Zero-point energy of FSI with the exact kinetic energy

In FSI, let ρ₁ and ρ₂ be the vectors from the central S to F and I, in units of 1.629 and 2.388 Å, and θ the angle between them. Put uᵢ = 1/|ρᵢ|, zᵢ = 1 − uᵢ and d = cos θ + 0.214. With the commonest isotopes and the centre of mass removed, in cm⁻¹,

H = −0.3344∇₁² − 0.02329∇₂² − (0.4458∇₁ + 0.3041∇₂)² + V₁ + V₂ + (0.3344u₁² + 0.02329u₂²)(64800d² + 4400d³) + W,
V₁ = 272000z₁² − 308000z₁³ + 8000000z₁⁶,
V₂ = 271000z₂² − 444000z₂³ + 40000000z₂⁶,
W = 60000z₁z₂ − 11000z₁u₁d − 8200z₂u₁d.

The potential was fitted to B3LYP/def2-TZVPP gradients near equilibrium, except for the sixth powers, which were added to keep each Vᵢ above most of its quadratic term. The rounded numbers define H. Bound the lowest of its levels E₀ ≤ E₁ ≤ … with zero angular momentum. All claims are about this model, not about experiment.

Bounds, including any figure marked "at least", are rounded outwards (lower ones down, upper ones up), and the coefficients of inequalities in the safe direction. Gaps and percentages come from the printed bounds.

Three steps lead to a solvable operator below H. The term with the sum of gradients is the central S atom's kinetic energy, which is nonnegative and is dropped. By Sturm's theorem V₁ ≥ 222000z₁² and V₂ ≥ 224000z₂². And completing squares, 60000z₁z₂ ≥ −15400z₁² − 58500z₂², −11000z₁u₁d ≥ −13000z₁² − 7000·0.3344u₁²d² and −8200z₂u₁d ≥ −7190z₂² − 7000·0.3344u₁²d²; the bend on the other bond is lowered by the same 14000d², to match.

At zero angular momentum ψ depends only on the lengths ρᵢ and on c = cos θ, and on ρ₁ρ₂ψ each −∇ᵢ² acts as −∂²/∂ρᵢ² + uᵢ²L², with L² = −∂_c(1 − c²)∂_c. What is left therefore separates, since both bonds see the same angular operator L² + 50800d² + 4400d³. Its lowest levels λ are at least 219.37 and 658.47, as found in Legendre polynomials with the potential among high degrees replaced by its minimum.

Each bond is then a Kratzer problem k(−∂²/∂ρ² + λu²) + Dz², with levels D(1 − g/n²) for g = D/k and n = v + ½ + √(g + λ + ¼), v = 0, 1, …. For S–F, k = 0.3344 and D = 222000 − 15400 − 13000 = 193600, so g ≈ 578947 and the lowest has n − √g ≈ 0.644305 and an energy of at least 327.45. For S–I, k = 0.02329 and D = 224000 − 58500 − 7190 = 158310, so g ≈ 6797340 and the lowest has n − √g ≈ 0.542118 and an energy of at least 65.81. Adding the two bonds' energies at the same λ, for quanta (v₁, v₂, angular), gives E₀ ≥ 393.26 from (0, 0, 0), E₁ ≥ 514.56 from (0, 1, 0), E₂ ≥ 549.81 from (0, 0, 1) and E₃ ≥ 635.71 from (0, 2, 0) (200 ms).

That bound on E₀ is 269 under the best upper bound below, or 41% of E₀. In the best trial state below (uncertified), the central atom's kinetic energy accounts for 152 of it, the lowered stretching curves for 49 and the cross terms for 48; the other 20 is gained by relaxing the state.

Temple's inequality needs a bound on E₁ above E₀ ≈ 661.9, and 514.56 is below it. Call the separable operator H₀. The levels of H₀ + t(H − H₀) rise with t, so a lower bound at one t holds at all larger t, and for H. If at some t a level's Ritz value is under the known bound on the next, Lehmann's method bounds that level and all lower ones from below. Starting from the separable state (0, 2, 1), with 520 functions (28 s):

t | known | Ritz value of the level beneath, at this t | new bounds
0.02 | E₇ ≥ 792.24 | 779.4 | E₆ ≥ 779.4
0.1 | E₆ ≥ 779.4 | 762.0 | E₅ ≥ 761.9
0.12 | E₅ ≥ 761.9 | 750.0 | E₄ ≥ 749.9
0.14 | E₄ ≥ 749.9 | 736.2 | E₃ ≥ 736.2
0.36 | E₃ ≥ 736.2 | 724.5 | E₂ ≥ 724.4
0.52 | E₂ ≥ 724.4 | 716.0 | E₁ ≥ 715.9

Now take ρ₁^715.2 exp(−714ρ₁) ρ₂^1531.3 exp(−1530ρ₂) (1 − cos θ)^107(1 + cos θ)^70 times a polynomial in ρ₁, ρ₂ and cos θ. All integrals are rational multiples of its norm (4.0 s). The Ritz energy ε is an upper bound, and with E₁ ≥ 715.9 and the variance σ², Temple's lower bound is ε − σ²/(715.9 − ε), provided that the denominator is positive.

degree | functions | ε | σ² | Temple's bound | gap/E₀
0 | 1 | 681.8 | 13650 | 281.5 | 60%
2 | 10 | 663.5 | 1855 | 628.0 | 5.4%
4 | 35 | 662.1 | 193.1 | 658.4 | 0.56%
6 | 84 | 661.96 | 15.99 | 661.65 | 0.047%
8 | 165 | 661.950 | 1.142 | 661.928 | 0.0033%
10 | 286 | 661.9491 | 0.07444 | 661.9476 | 0.00023%

So 661.9476 ≤ E₀ ≤ 661.9491 for FSI. The harmonic frequencies of this H are 756.79, 372.93 and 198.43, and half their sum, 664.075, is too high by at least 2.1. The best state has ⟨z₁⟩ = 0.00284, ⟨z₂⟩ = 0.00117 and ⟨d⟩ = 0.00051, uncertified.

Gaps and ratios use the printed bounds unless stated. Intermediate decimals and uncertified values are each rounded from full precision, but the half sum and the gain from relaxing use the printed ones. The final lower bound is the row of degree 10.